Lower bounds from spin-reflection positivity for a 12-site piece of the triangular lattice in the attractive Hubbard model

The sites, with one orbital each, lie on a triangular grid:

       1
     2   3       4   5
   6   7   8   9  10
11          12

The 18 nearest-neighbour bonds are 1–2–3, 4–5, 6–7–8–9–10, 1–3, 2–6, 2–7, 3–7, 3–8, 4–9, 4–10, 5–10, 6–11, 8–12 and 9–12. The Hamiltonian is H = −Σ tᵢⱼhᵢⱼ + U Σ nᵢ↑nᵢ↓, where hᵢⱼ = Σσ (c†ᵢσ cⱼσ + h.c.) hops along a bond. The hopping tᵢⱼ is −0.3 on 2–7, and −1 on the other bonds, with U = −3.

E(N) is the lowest energy of this finite lattice model with N electrons. We certify E(8) and its even neighbours.

Bounds are rounded outwards (lower ones down, upper ones up), unless marked ≈. Differences and percentages come from the printed numbers, and errors marked < are rounded up.

Every multiplet of 8 electrons has a state with four of each spin. Its amplitudes form a 495×495 matrix W, indexed by the up and down occupations a and b. H acts as L(W) = TW + WT + D∘W, where T is the one-body operator for four spinless fermions, ∘ multiplies entries and D(a, b) = −3a·b. So D is minus a Gram matrix.

Replacing a Hermitian W by |W| can't raise that term and changes no other, so some lowest state has W₀ ⪰ 0 (Lieb). If W ≻ 0 and L(W) ⪰ eW, then E(8) tr(W₀W) = tr(W₀L(W)) ≥ e tr(W₀W). This matrix form of Barta's bound needs only 495×495 factorizations for 245,025 amplitudes. The one-electron levels are −2.013, −1.953, −1.556, −1.237, −1, −0.585, −0.431, 0.333, 1.059, 1.538, 2.647 and 3.199. W = 1 has L(W) = 2T − 12, so the lowest four give e ≈ 2×(−6.759) − 12 = −25.518. The best determinant found gives −18.87487 and a converged Lanczos vector −19.91401. Errors below are measured from the latter, as shares of the correlation energy between the two, 1.03914.

The matrix exp(−βT) is a number-projected BCS state, and multiplying its entries by exp(−gD), a Gutzwiller factor, keeps it positive. With tr W² = 1 and δ = 10⁻⁷ added to the diagonal, the largest e and the Rayleigh quotient bracket E(8) (a dash is below −100):

β | g = 0 | g = 0.05 | g = 0.1 | g = 0.2 | g = 0.3
0.3 | [−21.8, −18.0] | [−22.1, −17.6] | [−22.4, −17.1] | [−23.0, −16.1] | [−23.5, −15.2]
0.5 | [−34, −18.96] | [−21.0, −18.8] | [−21.3, −18.5] | [−22.0, −17.6] | [−22.7, −16.6]
0.7 | [−90, −19.12] | [−28.7, −19.26] | [−20.66, −19.18] | [−21.4, −18.5] | [−22.1, −17.5]
1.5 | [–, −18.8] | [−59, −19.35] | [−28.7, −19.62] | [−21.3, −19.55] | [−21.1, −18.8]
3 | [–, −18.5] | [−70, −19.06] | [−40, −19.44] | [−34, −19.63] | [−32, −19.13]
10 | [–, −18.3] | [–, −18.8] | [–, −19.27] | [–, −19.54] | [–, −19.14]

The best lower bound here, at β = 0.7 and g = 0.1, errs by 72%, and the best upper bound, at β = 3 and g = 0.2, by 27%. The latter state's own lower bound is worse than that of W = 1. Lanczos vectors grown from W = 1 needn't be positive, so δ is tuned for their lower bounds.

steps | least eigenvalue of W | δ | E(8) ≥ | error | E(8) ≤ | error
4 | −0.03 | 0.1 | −22.48 | 247% | −18.684 | 118%
8 | −0.01 | 0.03 | −20.96 | 101% | −19.665 | 24%
12 | −0.006 | 0.1 | −22.67 | 265% | −19.849 | 6.3%
16 | −0.004 | 0.1 | −23.04 | 301% | −19.878 | 3.5%
24 | −0.001 | 0.01 | −21.85 | 186% | −19.903 | 1.1%
32 | −2×10⁻⁴ | 0.003 | −21.90 | 191% | −19.91369 | 0.031%
48 | −6×10⁻⁸ | 10⁻⁵ | −19.950 | 3.5% | −19.91401 | <0.0010%

After 115 Lanczos steps, W's eigenvalues begin 0.820, 0.257, 0.216, 0.195 and 0.187. With δ = 10⁻⁹ it proves −19.91403 ≤ E(8) ≤ −19.91401, in 2.0 s. Other sectors go the same way.

N | size of W | free electrons | E(N) ≥ | E(N) ≤ | E(N) − E(N − 2)
2 | 12 | −4.026 | −5.3159 | −5.3158 | –
4 | 66 | −7.932 | −10.5310 | −10.5309 | [−5.2152, −5.2150]
6 | 220 | −11.044 | −15.4075 | −15.4074 | [−4.8766, −4.8764]
8 | 495 | −13.518 | −19.9141 | −19.9140 | [−4.5067, −4.5065]
10 | 792 | −15.518 | −24.2911 | −24.2910 | [−4.3771, −4.3769]
12 | 924 | −16.688 | −28.0559 | −28.0558 | [−3.7649, −3.7647]

So at N = 8 the next pair costs 0.1294 to 0.1298 more than the last, against 0.474 for free electrons.